Bounding an observable with 2-RDM conditions: 8 electrons in 6 orbitals of methyl hypochlorite with its C–O bond stretched to 2.35 Å

Methyl hypochlorite (CH₃ClO, SMILES COCl), with its C–O bond stretched from 1.40 to 2.35 Å. Bond lengths in Å: C–H6 1.09. We keep 8 electrons in 6 localized RHF/cc-pVDZ orbitals, and freeze the other 26. Filled in the mean field: 1 = σ(C–O), 2 = s(O), 3 = σ(C–H6), 4 = p(O). Empty: 5 = σ*(C–O), 6 = σ*(C–H6).

H = Σ h_pq E_pq + ½ Σ (pq|rs)(E_pq E_rs − δ_qr E_ps), where E_pq = a_p†a_q + b_p†b_q, and a and b annihilate up and down electrons. Our bounds are for this finite model, defined by these rounded integrals, with h_pq = h_qp, (pq|rs) = (qp|rs) = (rs|pq) and all others zero. Repulsion integrals under 6 were replaced by their mean field. All energies are in millihartree.
h11 = −3840, h22 = −4734, h33 = −2785, h44 = −4150, h55 = −2952, h66 = −1887, h12 = −223, h13 = −59, h15 = 665, h16 = 59, h23 = −3, h25 = 52, h26 = −10, h34 = −7, h35 = −90, h36 = −173, h46 = 44, h56 = −148
(11|11) = 588, (11|22) = 593, (11|33) = 272, (11|44) = 581, (11|55) = 436, (11|66) = 265, (22|22) = 851, (22|33) = 191, (22|44) = 751, (22|55) = 379, (22|66) = 189, (33|33) = 710, (33|44) = 196, (33|55) = 431, (33|66) = 637, (44|44) = 782, (44|55) = 372, (44|66) = 193, (55|55) = 522, (55|66) = 416, (66|66) = 628
(12|12) = 84, (13|13) = 8, (14|14) = 33, (15|15) = 150, (16|16) = 7, (24|24) = 139, (25|25) = 37, (35|35) = 31, (36|36) = 153, (45|45) = 12, (56|56) = 24
(11|12) = 50, (11|13) = 13, (11|15) = −129, (11|16) = −14, (11|25) = −27, (11|35) = 20, (11|36) = 41, (11|46) = −6, (11|56) = 18, (22|12) = −31, (22|13) = 7, (22|15) = −209, (22|16) = −23, (22|25) = 22, (22|26) = 10, (22|35) = 14, (22|36) = 20, (22|46) = −11, (22|56) = 18, (33|12) = 14, (33|13) = −9, (33|15) = 108, (33|16) = 24, (33|25) = −18, (33|35) = −7, (33|36) = 10, (44|12) = 14, (44|13) = 8, (44|15) = −195, (44|16) = −21, (44|35) = 14, (44|36) = 20, (44|46) = −11, (44|56) = 17, (55|12) = 26, (55|13) = 11, (55|15) = 44, (55|25) = −23, (55|35) = 12, (55|36) = 99, (66|12) = 14, (66|13) = −9, (66|15) = 102, (66|16) = 22, (66|25) = −17, (66|36) = −16
(12|15) = −7, (12|25) = −54, (12|26) = −6, (13|35) = 15, (13|36) = 12, (13|56) = 10, (14|24) = 22, (14|45) = −18, (15|16) = 13, (15|36) = 34, (15|56) = −8, (16|35) = 9, (16|36) = −7, (16|56) = 9, (24|45) = −9, (35|36) = 7, (35|56) = 23

We want two-sided bounds on A = S1·S2, the spin correlation of σ(C–O) and s(O), in the lowest singlet. Which conditions matter for it? The variational 2-RDM (two-electron reduced density matrix) lower bound, or bootstrap, is a semidefinite program. Its unknowns are the one- and two-body moments (expectation values), and it minimizes ⟨H⟩ under conditions that the true state meets. The moments that it finds, the minimizer, need not be those of any state. They can be taken real, and averaged over spin rotations. We start with the sum rules ⟨N⟩ = 8, ⟨E_pq N⟩ = 8⟨E_pq⟩ and ⟨S²⟩ = 0, and with ⟨O†O⟩ ≥ 0 for every O that removes two electrons (the P condition), adds two (Q) or moves one (G). To bound A, we minimize ⟨A⟩ or ⟨−A⟩ instead, with the ceiling ⟨H⟩ ≤ −18337.33, which is just above the energy of the trial state. At each step we try further conditions, going on to larger ones, up to a limit, if none gains much. We shortlist them by their results, and from that list keep the cheapest that narrows the range at least half as much as the best. Tables also give the gain in the energy bound.

For orbital 1, say, α1 = a1†a1, β1 = b1†b1, α1′ = 1 − α1, n1 = E11, m1 = 2 − n1, S1 is its spin, and z1 and s1 project on zero and single occupation. A configuration lists the number of electrons in each orbital. We compare with a trial state, here the lowest singlet eigenvector, at −18337.336. Its main configurations, with their weights rounded down, are 222200 89.3%, 022220 6.2%, 122210 2.5%, 220202 0.72%, 112220 0.28%, 212210 0.22%. Numbers are computed in floating point unless they are called proved. Proved bounds are rounded outwards. Unproved energies and gains can be off by 1 in their last digit, as we round them so that they add up. Working uses the printed numbers, an expectation value given without working uses the unrounded moments, and a 0 may be a small number rounded.

The trial state has ⟨A⟩ = −0.00223. Adding λA to H, made Hermitian, would change its energy by λ⟨A⟩ − ½χλ² to second order, with χ = 0.00284 per hartree. So actual states with a small extra energy g can shift ⟨A⟩ by about √(2χg). P, Q and G bound the energy by −18339.145, which is g = 1.815 below the ceiling, and that suggests a range of ±0.00321. Diagonalizing H + λA for all λ shows that actual singlet states within that g shift it by −0.00436 and +0.00205 at most.

Step 1. The range is −0.00669 to −0.00019, a width of 0.00650. We always look at the end that is further from the trial state's value. Here that is the lower end, the minimizer of ⟨A⟩. We show a few of the moments, rounded, in units of 10⁻⁴. We mostly pick ones that differ a lot from the trial state's, or that A or a test below depends on.
moment | meaning | trial state | minimizer
m1 | holes in σ(C–O) | 1613 | 1868
n5 | electrons in σ*(C–O) | 1659 | 1989
z3 | σ(C–H6) empty | 85 | 99
S1·S2 | spin correlation of σ(C–O) and s(O) | −22 | −67
S3·S5 | spin correlation of σ(C–H6) and σ*(C–O) | 5 | 10
E21 | an electron from σ(C–O) to s(O) | 289 | 501
E51E52 | electrons from σ(C–O) to σ*(C–O) and from s(O) to σ*(C–O) | 718 | 1227
Against the trial state, the minimizer changes the terms of H that move no electrons by +19.31. Among the others, it saves most on moving an electron from σ(C–O) to s(O) (−6.75), then an electron from σ(C–O) to σ*(C–O) (−4.92), then a pair from σ(C–O) to σ*(C–O) (−3.50).

In the first two steps we search separately for broken equations ⟨[H, E_pq]⟩ = 0, and may reserve a numbered test for one of them, even if other kinds of test promise more. To find the other numbered tests, we scan thousands of simple inequalities at the minimizer, and pick a few that it breaks, favouring short ones with a large estimated gain.

(1) An eigenstate's energy doesn't change to first order when σ(C–O) is rotated into s(O), so ⟨[H, E21]⟩ = 0. We write out the commutator's largest terms, with the moments as plain numbers, and add the others last.
⟨[H, E21]⟩ = ⟨170 m1 − 551 E21 − 113 E51E52 − 26 m1n5 + 100 z1 − 113 E51E25 − 173 E21m1 + …⟩ = 170(0.1868) − 551(0.0501) − 113(0.1227) − 26(0.3384) + 100(0.0732) − 113(−0.0607) − 173(0.0361) + (−5.88) ≈ −16.46, which is impossible.

(2) The spin of σ*(C–O) can couple to σ(C–H6) only while that holds one electron, and S3·S5 is −¾ in a singlet and ¼ in a triplet. So S3·S5 ≤ ¼ s3.
⟨¼ s3 − S3·S5⟩ = ¼(20) − 10 = −5, which is impossible. The trial state gives 1.9.

(3) The spin of σ(C–H6) can't pair fully with σ(C–O) and σ*(C–H6) at once. They have spin j ≤ 1, and its product with a spin ½ is at least −(j + 1)/2. So S3·(S1 + S6) ≥ −s3.
⟨s3 + S1·S3 + S3·S6⟩ = 20 + (−10) + (−15) = −5, which is impossible. The trial state gives 2.2.

Erdahl's T1 condition is ⟨O†O + OO†⟩ ≥ 0 for any sum O of products of three annihilators. The three-body terms cancel. T2 is like T1, but for products of a creator followed by two annihilators. Braces limit O to some orbitals. Three sets in braces give the orbitals for each of O's three factors. Doublet or quartet limits O to that spin. We can ask that a few orbitals have a positive reduced density matrix, with only the electron numbers and spins that the other orbitals can complete. Its higher moments are new unknowns, shared with any other condition on those orbitals. The Brillouin conditions are ⟨[H, E_pq]⟩ = 0, which holds in any eigenstate.
A condition's cost is its number of Lagrange multipliers: one for an equation or inequality, and r(r + 1)/2 for each spin block with r rows, which makes 2034 for P, Q and G.
To search for good orbitals for a type of condition, we estimate the gains of many choices for the end that we look at, solve with up to three of the most promising, and list the best for that end. Other candidates may just take the orbitals of a numbered test. In all we solve with 15 conditions, and list 10.
condition | cost | energy gain | least ⟨A⟩ | greatest ⟨A⟩ | width
(1) alone | 1 | 0.000 | −0.00416 | −0.00105 | 0.00311
Brillouin conditions | 15 | 0.000 | −0.00415 | −0.00107 | 0.00308
density matrix of {3,5} | 15 | 0.084 | −0.00657 | −0.00021 | 0.00636
(2) for every choice of orbitals | 30 | 0.079 | −0.00658 | −0.00021 | 0.00637
(3) for every choice of orbitals | 60 | 0.067 | −0.00660 | −0.00021 | 0.00639
density matrix of {1,3,6} | 91 | 0.978 | −0.00511 | −0.00065 | 0.00446
density matrix of {3,5,6} | 91 | 1.224 | −0.00444 | −0.00078 | 0.00366
quartet T1 | 210 | 0.000 | −0.00669 | −0.00019 | 0.00650
quartet T2 on {1,3,5,6} | 300 | 1.414 | −0.00406 | −0.00102 | 0.00304
T2 on {1,3,5,6}†{6}{1,3,5} | 378 | 0.873 | −0.00527 | −0.00056 | 0.00471
The Brillouin conditions close 0% of the energy gap, but 53% of the range. We keep (1) alone.

Step 2. We look at the lower end, the minimizer of ⟨A⟩. The unit is now 10⁻⁵.
moment | meaning | trial state | minimizer
m1 | holes in σ(C–O) | 16132 | 21180
n5 | electrons in σ*(C–O) | 16589 | 21817
z3 | σ(C–H6) empty | 853 | 999
S1·S2 | spin correlation of σ(C–O) and s(O) | −223 | −416
E51² | a pair from σ(C–O) to σ*(C–O) | −47686 | −53453

(4) W = S3·S6 − S3·S5 vanishes unless σ(C–H6) has an unpaired electron. If only orbital 6 has one too, W ≥ −¾, and if only 5 has, W ≥ −¼. If both have, W is 0 in the quartet and ±½√3 in the doublets. So, rounding down, W ≥ −⅞ s3.
⟨⅞ s3 + S3·S6 − S3·S5⟩ = ⅞(206) + (−156) − 104 ≈ −80, which is impossible. The trial state gives 63.

(5) This tests the amplitude for moving two electrons from σ(C–H6) and σ*(C–O) to σ(C–O) and σ*(C–H6) with the T2 operators u = b3†a3a6 and v = b1†a3a5, writing (u,v) for ⟨u†v + vu†⟩.
(u,u) = ⟨α3β3′α6 + α3′β3α6′⟩ = ⟨½ m3 − z3 + ⅔ S3·S6⟩ = ½(2204) − 999 + ⅔(−156) = −1, which is already impossible
(v,v) = ⟨β1′α3α5 + β1α3′α5′⟩ = ⟨½ m3 − ¼ m1m3 + ¼ m1n5 − ¼ m3n5 + ⅓ S1·S3 + ⅓ S1·S5 + ⅓ S3·S5⟩ = ½(2204) − ¼(1449) + ¼(38212) − ¼(1633) + ⅓(−109) + ⅓(−2734) + ⅓(104) = 8971.5
(u,v) = ⟨−a6†b1†b3a5⟩ = ⟨−⅓ E13E65 − ⅙ E63E15⟩ = −⅓(−4420) − ⅙(2530) ≈ 1052
For O = 10u − v, (O,O) = 100(−1) + 8971.5 − 20(1052) = −12168.5, which is impossible. The trial state gives 2152.

The stability condition is ⟨[O†, [H, O]]⟩ ≥ 0 for every combination O of the E_pq, which keeps N and S and so can't lower the energy.
We solve with 12 conditions, and list 8.
condition | cost | energy gain | least ⟨A⟩ | greatest ⟨A⟩ | width
(5) alone | 1 | 0.415 | −0.00382 | −0.00114 | 0.00268
(4) alone | 1 | 0.051 | −0.00412 | −0.00106 | 0.00306
Brillouin conditions | 15 | 0.000 | −0.00415 | −0.00107 | 0.00308
density matrix of {3,5,6} | 91 | 1.224 | −0.00317 | −0.00148 | 0.00169
T1 on {5,6}{1,3,5}{1,3,6} | 181 | 1.426 | −0.00300 | −0.00159 | 0.00141
quartet T1 | 210 | 0.000 | −0.00416 | −0.00105 | 0.00311
T1 on {1,3,5,6} | 220 | 1.495 | −0.00293 | −0.00164 | 0.00129
stability condition | 666 | 0.000 | −0.00414 | −0.00105 | 0.00309
The Brillouin conditions close 0% of the energy gap, and 1% of the range. We keep the density matrix of {3,5,6}.

Step 3. We look at the lower end, the minimizer of ⟨A⟩.
moment | meaning | trial state | minimizer
m1 | holes in σ(C–O) | 16132 | 19471
n5 | electrons in σ*(C–O) | 16589 | 20042
m1n6 | holes in σ(C–O) times electrons in σ*(C–H6) | 934 | 1440
S1·S2 | spin correlation of σ(C–O) and s(O) | −223 | −317
E51² | a pair from σ(C–O) to σ*(C–O) | −47686 | −51723

(6) This tests the amplitude for moving an electron from σ(C–O) to σ*(C–O) with the T1 operators u = b1a3a6, v = a3b5a6 and w = a3b3a5.
(u,u) = ⟨β1α3α6 + β1′α3′α6′⟩ = ⟨½ n6 + ¼ m1m3 − ¼ m1n6 − ¼ m3n6 − ⅓ S1·S3 − ⅓ S1·S6 + ⅓ S3·S6⟩ = 79
(v,v) = ⟨α3β5α6 + α3′β5′α6′⟩ = ⟨½ m3 − ¼ m3n5 − ¼ m3n6 + ¼ n5n6 − ⅓ S3·S5 + ⅓ S3·S6 − ⅓ S5·S6⟩ = 158
(w,w) = ⟨α3β3α5 + α3′β3′α5′⟩ = ⟨½ n5 + z3 − ½ m3n5⟩ = 10308
(u,v) = ⟨b5†b1α3′ − b5†b1α6⟩ = ⟨⅓ E51m3 − ⅓ E51n6 − ⅙ E53E31 − ⅙ E61E56⟩ = 85
(u,w) = ⟨−a6†b1†b3a5⟩ = ⟨−⅓ E13E65 − ⅙ E63E15⟩ = 643
(v,w) = ⟨a6†b5†b3a5⟩ = ⟨⅙ E63n5 + ⅓ E53E65⟩ = −230
For O = 14u − 8v − w, (O,O) = 196(79) + 64(158) + 10308 − 224(85) − 28(643) + 16(−230) = −4820, which is impossible. The trial state gives 5169.

A triangle inequality says that the probabilities of an occupation pattern on three spin orbitals and of its opposite have a nonnegative sum.
We solve with 11 conditions, and list 9.
condition | cost | energy gain | least ⟨A⟩ | greatest ⟨A⟩ | width
(6) alone | 1 | 0.038 | −0.00315 | −0.00151 | 0.00164
(6) with any coefficients | 6 | 0.042 | −0.00315 | −0.00151 | 0.00164
Brillouin conditions | 15 | 0.026 | −0.00314 | −0.00151 | 0.00163
quartet T1 | 210 | 0.000 | −0.00317 | −0.00148 | 0.00169
all triangle inequalities | 440 | 0.000 | −0.00317 | −0.00148 | 0.00169
T1 on {1,5,6}{3,5,6}{1,2,3,6} | 650 | 0.374 | −0.00278 | −0.00174 | 0.00104
doublet T2 on {3,5,6}†{3,5}{1,3,5,6} | 666 | 0.151 | −0.00304 | −0.00157 | 0.00147
stability condition | 666 | 0.000 | −0.00317 | −0.00148 | 0.00169
T1 on {1,2,3,5,6} | 875 | 0.390 | −0.00275 | −0.00176 | 0.00099
We keep T1 on {1,5,6}{3,5,6}{1,2,3,6}.

T2′ extends T2 by letting each of its two squares add its own single annihilators, on any of the same orbitals, to O.
For comparison, we add whole conditions to P, Q and G in place of ours.
condition | cost | energy gap | width | width with the Brillouin conditions too
all of T1 | 2695 | 0.134 | 0.00179 | 0.00083
all of T2′ | 30201 | 0.001 | 0.00041 | 0.00019

For the conditions that we kept, the Lagrange multipliers write A and −A as constants plus terms with nonnegative expectation values (sum-of-squares certificates, too long to print). Rounding them and the trial state, checking in exact arithmetic and rounding the result outwards proves −0.00278 ≤ ⟨A⟩ ≤ −0.00173.